Sturmian bounds for He₂H₁₀¹³⁺ as an eclipsed pentagonal dumbbell

Nucleus 1 (charge 2) is at (0,0,0.4); nucleus 2 (charge 2) is at (0,0,−0.4); nuclei 3–7 (charge 1) are at height z = 0.8, 0.85 from the z axis, at azimuths 0°, 72°, …, 288°; nuclei 8–12 (charge 1) are at height z = −0.8, 0.85 from the z axis, at azimuths 0°, 72°, …, 288°. They are held fixed. An electron in ℝ³, at distances r₁, …, r₁₂ from them, has H = −½Δ − 2/r₁ − 2/r₂ − 1/r₃ − … − 1/r₁₂ in atomic units. We enclose its ground energy E.

Bounds are rounded outwards (lower ones down, upper ones up), and the ratios Mv/v up for E's lower bound and down for its upper one. Gaps and percentages of −E come from the printed bounds.

The point group D₅h makes the sites within {1,2} and {3–12} equivalent. The table gives the distances Rᵢⱼ, the potential of the other charges Zⱼ, and ⟨H⟩ (rounded up) in each nucleus's own 1s orbital. Distances, overlaps and matrices are shown rounded, but used unrounded.
site | to 1,2 | to 3–12 | Σ Zⱼ/Rᵢⱼ | 1s energy
1 | 0.8 | 0.939 (×5), 1.47 (×5) | 11.2 | −12.5
3 | 0.939, 1.47 | 0.999 (×2), 1.6, 1.62 (×2), 1.89 (×2), 2.27 (×2) | 9.29 | −8.14
Site 1 gives E ≤ −12.5, and merging all 14 units of charge gives E ≥ −98.

In the inner product of −½Δ + k²/2, k/rᵢ = Σₙ Pᵢₙ/n, where Pᵢₙ projects on the n² Sturmians of shell n about site i (hydrogen orbitals, all with exponent k). So H ≥ −k²/2 exactly when K = Σ ZᵢPᵢₙ/n is at most k (Birman–Schwinger). Past shell N, replacing 1/n by 1/(N+1) raises K and gives a lower bound on E, while replacing it by 0 gives an upper bound. As Σₙ Pᵢₙ = 1, either leaves a finite matrix.

For N = 1, K ≤ 7 + ½Σ ZᵢPᵢ₁, and that sum's nonzero eigenvalues are those of Mᵢⱼ = S(Rᵢⱼ)Zⱼ, with the overlap S(R) = (1+kR)e^(−kR). For a positive v, the top one lies between the least and greatest (Mv)ᵢ/vᵢ (Collatz–Wielandt). At k = 8.1, S(0.8) = 0.011, S(0.939) = 0.0043, S(0.999) = 0.0028 and the rest are under 0.0005. Here are M, with its columns summed over equivalent sites, and a v:
M | 1,2 | 3–12 | v | Mv/v
1 | 2.023 | 0.022 | 1 | 2.045
3 | 0.009 | 1.006 | 1 | 1.015
So K ≤ 7 + 2.045/2 ≤ 8.1, and E ≥ −32.805.
For the upper bound, K ≥ Σ ZᵢPᵢ₁. At k = 3.05, S(0.8) = 0.300, S(0.939) = 0.220, S(0.999) = 0.192, S(1.47) = 0.062, S(1.6) = 0.045, S(1.62) = 0.043, S(1.89) = 0.021 and S(2.27) = 0.0077. Here are M, with its columns summed over equivalent sites, and a v:
M | 1,2 | 3–12 | v | Mv/v
1 | 2.600 | 1.410 | 3 | 3.069
3 | 0.564 | 1.573 | 1 | 3.265
So K reaches 3.069 ≥ 3.05, and E ≤ −4.65125.

More shells, with k tuned, give these bounds in interval arithmetic. Only functions invariant under D₅h are needed, as the ground state is positive.
N | functions | tail 14/(N+1) | lower | upper | gap/(−E) | time
1 | 2 | 7 | −32.1 | −4.7 | 203% | 10 ms
2 | 7 | 14/3 | −18.6 | −7.4 | 83% | 10 ms
3 | 16 | 7/2 | −14.7 | −10.0 | 35% | 10 ms
4 | 30 | 14/5 | −13.9 | −11.9 | 15% | 10 ms
6 | 78 | 2 | −13.55 | −13.31 | 1.8% | 20 ms
8 | 162 | 14/9 | −13.500 | −13.420 | 0.59% | 40 ms
12 | 473 | 14/13 | −13.480 | −13.454 | 0.19% | 0.3 s
16 | 1040 | 14/17 | −13.475 | −13.463 | 0.089% | 2.0 s
20 | 1940 | 2/3 | −13.4727 | −13.4671 | 0.042% | 8.4 s
From N = 12 to 20 the gap falls like N^−3.0. The upper bound passes site 1's −12.5 by N = 6. An uncertified Ritz calculation in 570 Gaussians gives −13.4704.

A cut only misprices the weight beyond it. Here, uncertified, are the N = 20 trial state's weights ⟨Pᵢₙ⟩ in percent, the Gaussians' ⟨1/rᵢ⟩ = −∂E/∂Zᵢ, and the same derivative of the N = 2 lower bound.
site | n=1 | 2 | 3 | 4 | 5 | 6 | n>6 | ⟨1/rᵢ⟩ | at N=2
1 | 35.6 | 33.9 | 20.5 | 8.1 | 1.0 | 0.2 | 0.7 | 1.96 | 3.84
3 | 1.1 | 7.4 | 23.2 | 33.9 | 22.1 | 7.2 | 5.1 | 0.864 | 1.89
So ⟨−½Δ⟩ ≈ −13.47 + 4×1.96 + 10×0.864 ≈ 3.0. Cutting only some sites from 12 shells to 2 drops the lower bound from −13.48 to −17.64 for {3–12} (31% of −E) and −13.64 for {1,2} (1.2%).

Multiplying every length by t, at N = 12, with the nuclear repulsion U ≥ 68.90/t:
t | E | gap/(−E) | E + U at least
0.25 | [−36.7076, −36.7006] | 0.019% | 238
0.5 | [−22.786, −22.773] | 0.057% | 115
0.75 | [−16.822, −16.804] | 0.11% | 75.0
1 | [−13.480, −13.454] | 0.19% | 55.4
1.25 | [−11.335, −11.300] | 0.31% | 43.7
1.5 | [−9.840, −9.792] | 0.49% | 36.0
2 | [−7.900, −7.816] | 1.1% | 26.5
E rises with t (Lieb–Simon), so each row's lower bound holds out to the next, starting from −98 at t = 0. That keeps E + U above He⁺'s −2 for all t ≤ 2.